Building the Kantorovich potential of three electrons on 7 sites of a triangular lattice

A finite lattice model has three electrons, at most one per site. Along two unit vectors at 60°, the sites are A (1,0), B (0,1), C (1,1), D (2,1), E (0,2), F (1,2), G (2,2):

   A
  B C D
   E F G

The softened Coulomb pair energy 200/√(r² + 1) is rounded to w = 141, 100, 89, 71 at squared distances r² = 1, 3, 4, 7. The mean occupations are ρ = A 0.2, B 0.2, C 0.4, D 0.2, E 0.8, F 0.4, G 0.8. A plan is a mixture of configurations (lists of occupied sites) with these means, and V is the least mean repulsion of any plan. No quantum state with these occupations has less.

The pair energies are
    B   C   D   E   F   G
A 141 141 100 100  89  71
B     141  89 141 100  71
C         141 141 141 100
D             100 141 141
E                 141  89
F                     141

Given any potential u on the sites, call a configuration's repulsion minus its sum of u its net energy. If c is the lowest of the 35 net energies, averaging gives V ≥ c + Σ u_i ρ_i. Start from the Hartree potential Σ_{j≠i} w_ij ρ_j, rounded: u = A 277, B 312, C 334, D 343, E 252, F 348, G 224. The lowest is BDF, with c = 330 − 312 − 343 − 348 = −673, so V ≥ −673 + 840 = 167.

If every lowest configuration has at most k electrons in a set S, but ρ(S) > k, raising u on S by δ gains δ(ρ(S) − k), until a fuller configuration ties. Each step scans many sets for an S with a large gain. It lists the configurations that are lowest, then one that ties with them soonest and its present net energy.
1. S = EG has ρ = 1.6 but gets none from BDF. AEG has 2 there, at 260 − 277 − 252 − 224 = −493, so δ = 180/2 = 90. Now u = (277, 312, 334, 343, 342, 348, 314), c = −673, V ≥ 311.
2. S = CEF has ρ = 1.6 but gets 1 from AEG, BDF. CEG has 2 there, at 330 − 334 − 342 − 314 = −660, so δ = 13. Now u = (277, 312, 347, 343, 355, 361, 314), c = −686, V ≥ 318.8.
3. S = FG has ρ = 1.2 but gets 1 from AEG, BDF, CEG. BFG has 2 there, at 312 − 312 − 361 − 314 = −675, so δ = 11. Now u = (277, 312, 347, 343, 355, 372, 325), c = −697, V ≥ 321.
4. S = EF has ρ = 1.2 but gets 1 from AEG, BDF, BFG, CEG. DEF has 2 there, at 382 − 343 − 355 − 372 = −688, so δ = 9. Now u = (277, 312, 347, 343, 364, 381, 325), c = −706, V ≥ 322.8.

The lowest configurations can now be mixed into ρ, and such a plan attains the bound:
probability | configuration | repulsion | sum of u
0.4 | CEG | 141 + 100 + 89 = 330 | 1036
0.2 | AEG | 100 + 71 + 89 = 260 | 966
0.2 | BFG | 100 + 71 + 141 = 312 | 1018
0.2 | DEF | 100 + 141 + 141 = 382 | 1088
Hence V = 0.4·330 + 0.2·260 + 0.2·312 + 0.2·382 = 322.8, which is 97.36 below the mean field, Σ_{i<j} w_ij ρ_i ρ_j = 420.16. Relative to that 97.36, the gap was 160% initially, 12% after step 1, 4.1% after step 2 and 1.8% after step 3.